How much do the electrons of the radium atom repel?

The radium atom has 88 electrons and a fixed nucleus, with H = Σᵢ(−½∇ᵢ² − 88/rᵢ) + W (continuum, nonrelativistic, atomic units), where W sums 1/rᵢⱼ over 3828 pairs. Bound ⟨W⟩ and ⟨Σ1/rᵢ⟩ in an exact ground state, of energy E.

Bounds are rounded outwards (lower ones down, upper ones up). The gap and percentages come from the printed numbers.

The Hartree–Fock determinant [Rn] 7s² ¹S gives E ≤ −23094. So for any number t, a lower bound L on H + tW gives, in the ground state, t⟨W⟩ ≥ L − E ≥ L + 23094. Smearing the 88 electrons to Gaussians of width s lowers their repulsion, and their difference from a screening charge (charges q shaped like exp(−r²/a²)) has a positive Coulomb energy. Dropping that square gives Onsager's inequality W ≥ Σᵢu(rᵢ) − D, with u(r) = maxₛ[Σq erf(r/√(a² + s²))/r − 1/(√(2π)s)] and D = ΣΣqq′/√(π(a² + a′²)). That leaves independent electrons, whose lowest levels we add up. At t = 0, (q, a) = (4, 0.025), (16.3, 0.094), (38.6, 0.3), (26.9, 1) gives D ≤ 8982.52 (the unrounded sum of self-energies near 255, 1128, 1981, 289 and cross terms near 756, 579, 121, 2258, 493, 1122). At a few radii, with one term for each Gaussian and the smeared electron's self-energy last, adding the terms as rounded:

r | best s | u(r) | screened charge 88 − ru
0.01 | 0.012 | 156 + 193 + 145 + 30 − 33 = 491 | 83.1
0.03 | 0.017 | 112 + 186 + 144 + 30 − 23 = 449 | 74.5
0.1 | 0.036 | 39.9 + 136.9 + 139.1 + 30.2 − 11.1 = 335.0 | 54.5
0.3 | 0.086 | 13.3 + 54.3 + 106.3 + 29.4 − 4.6 = 198.7 | 28.4
1 | 0.31 | 4.00 + 16.30 + 38.56 + 22.15 − 1.29 = 79.72 | 8.3
3 | 1.2 | 1.33 + 5.43 + 12.86 + 8.91 − 0.33 = 28.20 | 3.4
10 | 4.2 | 0.400 + 1.629 + 3.857 + 2.687 − 0.095 = 8.478 | 3.2

Lower bounds on the filled levels of −½∇² − 88/r + u are 1s² −3395.23, 2s² −587.81, 2p⁶ −569.55, 3s² −147.27, 3p⁶ −138.00, 3d¹⁰ −120.24, 4s² −36.60, 4p⁶ −32.32, 4d¹⁰ −24.26, 4f¹⁴ −13.12, 5s² −8.10, 5p⁶ −6.46, 5d¹⁰ −3.59, 6s² −1.53, 6p⁶ −1.14, 6d² −0.62, so E ≥ −14503.72 − 8982.52 ≥ −23487. That gap, 393 or 1.7% of the upper bound's size, gets divided by t, so t can't be small, while a large t distorts the atom.

The ground state's kinetic energy is |E| (virial theorem), so rescaling it gives the sharper 2|E| − t⟨W⟩ ≤ 2√(|E||L|). As |E| − √(|E||L|) grows with |E| here, 23094 may stand for |E|. The table shows both versions.

t | L | ⟨W⟩, plain | ⟨W⟩, rescaled
−1 | −35313 | ≤ 12219 | ≤ 10927
−0.7 | −31141 | ≤ 11496 | ≤ 10639
−0.5 | −28643 | ≤ 11098 | ≤ 10502
−0.3 | −26381 | ≤ 10957 | ≤ 10593
−0.2 | −25344 | ≤ 11250 | ≤ 10989
−0.15 | −24850 | ≤ 11707 | ≤ 11493
−0.07 | −24099 | ≤ 14358 | ≤ 14205
0.07 | −22915 | ≥ 2557 | ≥ 2562
0.15 | −22313 | ≥ 5206 | ≥ 5251
0.2 | −21964 | ≥ 5650 | ≥ 5720
0.3 | −21327 | ≥ 5890 | ≥ 6007
0.5 | −20250 | ≥ 5688 | ≥ 5874
0.7 | −19389 | ≥ 5292 | ≥ 5524

At t = −0.5, with u and D multiplied by 0.5, (q, a) = (2.5, 0.019), (10, 0.063), (31.3, 0.17), (44.2, 0.43) gives 0.5D ≤ 6291.22 (the unrounded sum of self-energies near 65.6, 317, 1150, 906 and cross terms near 214, 258, 145, 974, 574, 1688) and, per electron, the lower bounds 1s² −3589.60, 2s² −738.90, 2p⁶ −728.63, 3s² −256.82, 3p⁶ −250.98, 3d¹⁰ −239.80, 4s² −114.94, 4p⁶ −111.72, 4d¹⁰ −105.58, 4f¹⁴ −96.93, 5s² −62.38, 5p⁶ −60.65, 5d¹⁰ −57.38, 5f¹⁰ −52.94, so H + tW ≥ −22351.18 − 6291.22 ≥ −28643. Hence ⟨W⟩ ≤ 2(23094 − √(23094 × 28643))/(−0.5) ≤ 10502.

At t = 0.3, with u and D multiplied by 1.3, (q, a) = (4.2, 0.026), (16.8, 0.1), (31.8, 0.34), (15.8, 1) gives 1.3D ≤ 8457.72 (the unrounded sum of self-energies near 352, 1464, 1543, 129 and cross terms near 1002, 575, 97.3, 2211, 387, 698) and, per electron, the lower bounds 1s² −3322.44, 2s² −539.03, 2p⁶ −516.54, 3s² −120.12, 3p⁶ −109.44, 3d¹⁰ −89.02, 4s² −22.23, 4p⁶ −17.87, 4d¹⁰ −9.89, 5s² −1.90, 5p⁶ −0.76, 24 at the edge of the continuum −0.01, 6s² −0.01, 6p⁶ −0.01, 7s² −0.01, so H + tW ≥ −12868.54 − 8457.72 ≥ −21327. Hence ⟨W⟩ ≥ 2(23094 − √(23094 × 21327))/0.3 ≥ 6007.

So 6007 ≤ ⟨W⟩ ≤ 10502, around the determinant's 8641. The width is 52% of that value and 11 times the energy gap, and rescaling removed 11% of the plain interval. The virial theorem also gives 88⟨Σ1/rᵢ⟩ = ⟨W⟩ + 2|E|, so ⟨Σ1/rᵢ⟩ is between (6007 + 46188)/88 ≥ 593 and (10502 + 46974)/88 ≤ 654. The determinant has 2 × 87.4 + 2 × 20.7 + 6 × 20.7 + 2 × 8.1 + 6 × 8.1 + 10 × 8.0 + 2 × 3.6 + 6 × 3.6 + 10 × 3.4 + 14 × 3.1 + 2 × 1.6 + 6 × 1.5 + 10 × 1.3 + 2 × 0.7 + 6 × 0.6 + 2 × 0.2 ≈ 622, subshell by subshell. The ratio of repulsion to nuclear attraction, ⟨W⟩/(⟨W⟩ + 2|E|), lies between 0.113 and 0.186, where Thomas–Fermi theory has 1/7.